Ground-state bootstrap of three coupled Kerr oscillators with one- and two-photon driving

Bosonic modes a, b and c have, with no cut-off on the number of quanta,
  H = a†²a² − 3a†a + 2b†²b² + b†b + 0.25(b†² + b²) + 2c†²c² − 3c†c − 0.25(c† + c) + 0.5(a†²b² + b†²a²) − 0.25(a†c + c†a).
Bound its lowest eigenvalue E₀ on both sides.

Bounds, including derived ones, are rounded outwards (lower ones down, upper ones up). Widths, growth factors and percentages come from the printed numbers.

Means are taken in a ground state, averaged over b → −b and complex conjugation, so they are real. The equations of motion are
  [a, H] = 2a†a² + a†b² − 3a − 0.25c
  [b, H] = b†a² + 4b†b² + 0.5b† + b
  [c, H] = 4c†c² − 0.25a − 3c − 0.25
Stationarity, ⟨[O, H]⟩ = 0, gives
  O = a: 2⟨a†a²⟩ + ⟨b†²a⟩ − 3⟨a⟩ − 0.25⟨c⟩ = 0
  O = c: 4⟨c†c²⟩ − 0.25⟨a⟩ − 3⟨c⟩ − 0.25 = 0
  O = a²: 4⟨a†a³⟩ + 2⟨a†ab²⟩ − 4⟨a²⟩ − 0.5⟨ac⟩ + ⟨b²⟩ = 0
  O = b²: 2⟨b†a²b⟩ + 8⟨b†b³⟩ + ⟨a²⟩ + 6⟨b²⟩ + ⟨b†b⟩ + 0.5 = 0
  O = c²: 8⟨c†c³⟩ − 0.5⟨ac⟩ − 2⟨c²⟩ − 0.5⟨c⟩ = 0
No operator lowers the ground energy, so ⟨O†[H, O]⟩ ≥ 0:
  O = a: −2⟨a†²a²⟩ − ⟨b†²a²⟩ + 3⟨a†a⟩ + 0.25⟨c†a⟩ ≥ 0
  O = a†: 2⟨a†²a²⟩ + ⟨b†²a²⟩ + ⟨a†a⟩ − 0.25⟨c†a⟩ − 3 ≥ 0
  O = b: −⟨b†²a²⟩ − 4⟨b†²b²⟩ − 0.5⟨b²⟩ − ⟨b†b⟩ ≥ 0
  O = b†: ⟨b†²a²⟩ + 4⟨b†²b²⟩ + 0.5⟨b²⟩ + 9⟨b†b⟩ + 1 ≥ 0
  O = a†a: −2⟨b†²a²⟩ + 0.25⟨c†a⟩ ≥ 0
  O = a†b: −⟨a†b†²a³⟩ + 2⟨a†²b†a²b⟩ + ⟨b†³a²b⟩ − 4⟨a†b†²ab²⟩ − ⟨b†²a²⟩ − 0.5⟨a†ab²⟩ − 0.25⟨b†c†ab⟩ − 4⟨b†²b²⟩ − 0.5⟨b²⟩ − 4⟨b†b⟩ ≥ 0

With squares only, the optimum has ⟨(c†c − 1)(c†c − 2)⟩ = −0.10, which no whole number of quanta allows. Imposing the sign of such products, near the mean numbers that diagonalization gives for the Kerr modes and their total, closes 15% of its distance from the best upper bound found below.

By themselves, squares O†O with O above degree 2 add nothing, since their leading terms can't cancel. They count in the rows that impose both ⟨O†O⟩ ≥ 0 and ⟨O†[H, O]⟩ ≥ 0, which do not use the products. The table has the least and greatest ⟨H⟩ that the constraints allow, for all O up to a degree, from exactly checked semidefinite duals. The width between them is relative to 2.93, the best upper bound's gain over the best coherent state, whose energy is about −4.565.

constraints | free moments | lower | upper | width | seconds
squares only | 64 | −7.769 | none | — | 0.1
squares and such products | 64 | −7.726 | none | — | 0.2
both, degree 2 | 115 | −7.76 | −2.18 | 1.9 | 0.6
both, degree 3 | 432 | −7.62 | −6.78 | 0.29 | 52

A trial state with 18 oscillator states a mode gives E₀ ≤ −7.49. With constraints left out at degree 3, each bound's distance from the opposite end of the best interval, [−7.62, −7.49], grows by the factor in brackets:

restriction | lower | upper
O above degree 2 only annihilates | −7.75 (×2.0) | −2.35 (×6.3)
O above degree 2 has at most one creation operator | −7.66 (×1.3) | −2.51 (×6.1)
no O above degree 2 mixes modes | −7.73 (×1.8) | −5.23 (×2.8)
⟨O†[H, O]⟩ ≥ 0 only to degree 2, stationarity kept | −7.64 (×1.2) | −2.52 (×6.1)
⟨O†O⟩ only to degree 2 | −7.74 (×1.9) | −6.05 (×1.9)

With ⟨H⟩ at most the trial state's energy, the constraints bound other means, beside uncertified values.

mean of | certified at degree 3 | an optimum with squares only
a†a | [1.87, 2.45] | 2.23
b†b | [0.03, 0.15] | 0.059
c†c | [1.12, 1.45] | 1.31
a†²a² | [1.7, 3.8] | 2.84
a† + a | [−0.4, 2.1] | 1.16
a†² + a² | [0.1, 1.5] | 0.64
a†b†ab | [0.03, 0.25] | 0.14

The best coherent state, rounded to a = 1.3, b = 0.6i and c = 1, gives E₀ ≤ −4.533. On the Fock states |1, 0, 2⟩, |2, 0, 1⟩, |2, 0, 2⟩, |3, 0, 0⟩, |3, 0, 1⟩,
  H = [−5, −0.5, 0, 0, 0; −0.5, −7, −0.25√2, −0.25√3, 0; 0, −0.25√2, −6, 0, −0.25√6; 0, −0.25√3, 0, −3, −0.25; 0, 0, −0.25√6, −0.25, −6],
and the vector (0.22, 1, 0.37, 0.11, 0.2) gives E₀ ≤ −7.28. The ratio ⟨a†²a²⟩/⟨a†a⟩² is in [0.28, 1.09], which doesn't decide between bunching and antibunching.